Rotating before bounding: the Majorana–Hubbard model on an open ladder of three rungs

The γᵢ are Hermitian, with γᵢγⱼ + γⱼγᵢ = 2δᵢⱼ, and act on 8 states, of both fermion parities. A string is a Hermitian product such as iγ₁γ₂, and squares to 1. Enclose the lowest eigenvalue E₀ of
  (a) H = −iγ₁γ₂ − 2iγ₁γ₃ − iγ₂γ₄ − 2iγ₃γ₄ − 2iγ₃γ₅ − iγ₄γ₆ − iγ₅γ₆ + 2γ₁γ₂γ₃γ₄ + 2γ₃γ₄γ₅γ₆
  (b) H = 3iγ₁γ₂ − 2iγ₁γ₃ − 2iγ₂γ₄ + 3iγ₃γ₄ − 2iγ₃γ₅ − 2iγ₄γ₆ + 3iγ₅γ₆ + 3γ₁γ₂γ₃γ₄ + 3γ₃γ₄γ₅γ₆

Bounds, including intermediate ones, are rounded outwards (lower ones down, upper ones up). Percentages come from the rounded numbers as printed.

(a) A sum Σ aP of mutually anticommuting strings squares to Σ a², so it is at least −√(Σ a²). Splitting the terms into such groups,
  −2iγ₁γ₃ − 2iγ₃γ₄ − 2iγ₃γ₅ ≥ −√(4 + 4 + 4) = −2√3
  −iγ₂γ₄ + 2γ₃γ₄γ₅γ₆ ≥ −√(1 + 4) = −√5
  2γ₁γ₂γ₃γ₄ − iγ₄γ₆ ≥ −√(4 + 1) = −√5
  −iγ₁γ₂ − iγ₅γ₆ ≥ −2 (term by term)
and E₀ ≥ −2 − 2√3 − 2√5 ≥ −9.9363.

A unitary U = exp(iθG/2) keeps the spectrum but changes this bound, so G and θ can be chosen to improve it. A string P that anticommutes with G becomes U†PU = cP + i·sPG, where c = cos θ and s = sin θ. G = iγ₂γ₃ with c = 0.96, s = −0.28 sends
  −iγ₁γ₂ → −(24i/25)γ₁γ₂ − (7i/25)γ₁γ₃, −2iγ₁γ₃ → −(48i/25)γ₁γ₃ + (14i/25)γ₁γ₂, −iγ₂γ₄ → −(24i/25)γ₂γ₄ − (7i/25)γ₃γ₄, −2iγ₃γ₄ → −(48i/25)γ₃γ₄ + (14i/25)γ₂γ₄, −2iγ₃γ₅ → −(48i/25)γ₃γ₅ + (14i/25)γ₂γ₅, 2γ₃γ₄γ₅γ₆ → 1.92γ₃γ₄γ₅γ₆ − 0.56γ₂γ₄γ₅γ₆
and gives H′ = −(2i/5)γ₁γ₂ − (11i/5)γ₁γ₃ − (2i/5)γ₂γ₄ − (11i/5)γ₃γ₄ − (48i/25)γ₃γ₅ + (14i/25)γ₂γ₅ − iγ₄γ₆ − iγ₅γ₆ + 2γ₁γ₂γ₃γ₄ + 1.92γ₃γ₄γ₅γ₆ − 0.56γ₂γ₄γ₅γ₆.

Grouping again,
  −(2i/5)γ₁γ₂ − (2i/5)γ₂γ₄ ≥ −0.566
  −(11i/5)γ₁γ₃ − (11i/5)γ₃γ₄ − (48i/25)γ₃γ₅ ≥ −3.657
  2γ₁γ₂γ₃γ₄ − iγ₄γ₆ ≥ −2.237
  (14i/25)γ₂γ₅ − iγ₅γ₆ ≥ −1.147
  −0.56γ₂γ₄γ₅γ₆ + 1.92γ₃γ₄γ₅γ₆ ≥ −2
so E₀ ≥ −9.607.

For an upper bound, use the original H and start from the state with iγ₁γ₂ = iγ₃γ₄ = iγ₅γ₆ = 1. Apply U in turn for
  G = iγ₁γ₄, c₁ = 40/41, s₁ = 9/41
  G = iγ₄γ₅, c₂ = 40/41, s₂ = 9/41
Only products of the fixed strings have nonzero means in the starting state, so ⟨iγ₁γ₂⟩ = c₁ = 40/41, ⟨iγ₁γ₃⟩ = s₁ = 9/41, ⟨iγ₂γ₄⟩ = −s₁c₂ = −360/1681, ⟨iγ₃γ₄⟩ = c₁c₂ = 1600/1681, ⟨iγ₃γ₅⟩ = c₁s₂ = 360/1681, ⟨iγ₄γ₆⟩ = −s₂ = −9/41, ⟨iγ₅γ₆⟩ = c₂ = 40/41, ⟨γ₁γ₂γ₃γ₄⟩ = −c₂ = −40/41, ⟨γ₃γ₄γ₅γ₆⟩ = −c₁ = −40/41. This gives ⟨H⟩ = −40/41 − 2·(9/41) + 360/1681 − 2·(1600/1681) − 2·(360/1681) + 9/41 − 40/41 + 2·(−40/41) + 2·(−40/41) ≤ −8.1909.

Hence −9.607 ≤ E₀ ≤ −8.1909, a gap of 17% of the trial energy's depth below the spectrum's mean (at 0). Numerically (uncertified) E₀ ≈ −8.1962, so the lower bound has over 99% of the slack.

(b) Grouping the terms,
  −2iγ₁γ₃ + 3iγ₃γ₄ − 2iγ₃γ₅ ≥ −√(4 + 9 + 4) = −√17
  −2iγ₂γ₄ + 3γ₃γ₄γ₅γ₆ ≥ −√(4 + 9) = −√13
  −2iγ₄γ₆ + 3iγ₅γ₆ ≥ −√(4 + 9) = −√13
  3iγ₁γ₂ + 3γ₁γ₂γ₃γ₄ ≥ −6 (term by term)
and E₀ ≥ −6 − 2√13 − √17 ≥ −17.3343.

G = iγ₂γ₃ with c = 0.6, s = −0.8 sends
  3iγ₁γ₂ → (9i/5)γ₁γ₂ + (12i/5)γ₁γ₃, −2iγ₁γ₃ → −(6i/5)γ₁γ₃ + (8i/5)γ₁γ₂, −2iγ₂γ₄ → −(6i/5)γ₂γ₄ − (8i/5)γ₃γ₄, 3iγ₃γ₄ → (9i/5)γ₃γ₄ − (12i/5)γ₂γ₄, −2iγ₃γ₅ → −(6i/5)γ₃γ₅ + (8i/5)γ₂γ₅, 3γ₃γ₄γ₅γ₆ → 1.8γ₃γ₄γ₅γ₆ − 2.4γ₂γ₄γ₅γ₆
and gives H′ = (17i/5)γ₁γ₂ + (6i/5)γ₁γ₃ − (18i/5)γ₂γ₄ + (i/5)γ₃γ₄ − (6i/5)γ₃γ₅ + (8i/5)γ₂γ₅ − 2iγ₄γ₆ + 3iγ₅γ₆ + 3γ₁γ₂γ₃γ₄ + 1.8γ₃γ₄γ₅γ₆ − 2.4γ₂γ₄γ₅γ₆.
G = iγ₂γ₆ with c = 0.6, s = 0.8 sends
  (17i/5)γ₁γ₂ → (51i/25)γ₁γ₂ − (68i/25)γ₁γ₆, −(18i/5)γ₂γ₄ → −(54i/25)γ₂γ₄ − (72i/25)γ₄γ₆, (8i/5)γ₂γ₅ → (24i/25)γ₂γ₅ + (32i/25)γ₅γ₆, −2iγ₄γ₆ → −(6i/5)γ₄γ₆ + (8i/5)γ₂γ₄, 3iγ₅γ₆ → (9i/5)γ₅γ₆ − (12i/5)γ₂γ₅, 3γ₁γ₂γ₃γ₄ → 1.8γ₁γ₂γ₃γ₄ − 2.4γ₁γ₃γ₄γ₆, 1.8γ₃γ₄γ₅γ₆ → 1.08γ₃γ₄γ₅γ₆ − 1.44γ₂γ₃γ₄γ₅
and gives H″ = (51i/25)γ₁γ₂ − (68i/25)γ₁γ₆ + (6i/5)γ₁γ₃ − (14i/25)γ₂γ₄ − (102i/25)γ₄γ₆ + (i/5)γ₃γ₄ − (6i/5)γ₃γ₅ − (36i/25)γ₂γ₅ + (77i/25)γ₅γ₆ + 1.8γ₁γ₂γ₃γ₄ − 2.4γ₁γ₃γ₄γ₆ + 1.08γ₃γ₄γ₅γ₆ − 1.44γ₂γ₃γ₄γ₅ − 2.4γ₂γ₄γ₅γ₆.

Grouping again,
  (51i/25)γ₁γ₂ − 1.44γ₂γ₃γ₄γ₅ − 2.4γ₂γ₄γ₅γ₆ ≥ −3.464
  (6i/5)γ₁γ₃ + (i/5)γ₃γ₄ ≥ −1.217
  −(14i/25)γ₂γ₄ − (36i/25)γ₂γ₅ + 1.08γ₃γ₄γ₅γ₆ ≥ −1.886
  1.8γ₁γ₂γ₃γ₄ − (6i/5)γ₃γ₅ − 2.4γ₁γ₃γ₄γ₆ ≥ −3.232
  −(68i/25)γ₁γ₆ − (102i/25)γ₄γ₆ + (77i/25)γ₅γ₆ ≥ −5.791
so E₀ ≥ −15.59.

For an upper bound, use the original H and take the state with iγ₁γ₂ = iγ₃γ₄ = iγ₅γ₆ = −1. Only products of the fixed strings have nonzero means, so ⟨iγ₁γ₃⟩ = ⟨iγ₂γ₄⟩ = ⟨iγ₃γ₅⟩ = ⟨iγ₄γ₆⟩ = 0, ⟨γ₁γ₂γ₃γ₄⟩ = ⟨γ₃γ₄γ₅γ₆⟩ = −1. This gives ⟨H⟩ = 3·(−1) + 3·(−1) + 3·(−1) + 3·(−1) + 3·(−1) = −15.

Hence −15.59 ≤ E₀ ≤ −15, a gap of 3.9% of the trial energy's depth below the spectrum's mean (at 0). Numerically E₀ ≈ −15.0000, so the lower bound has all of the slack.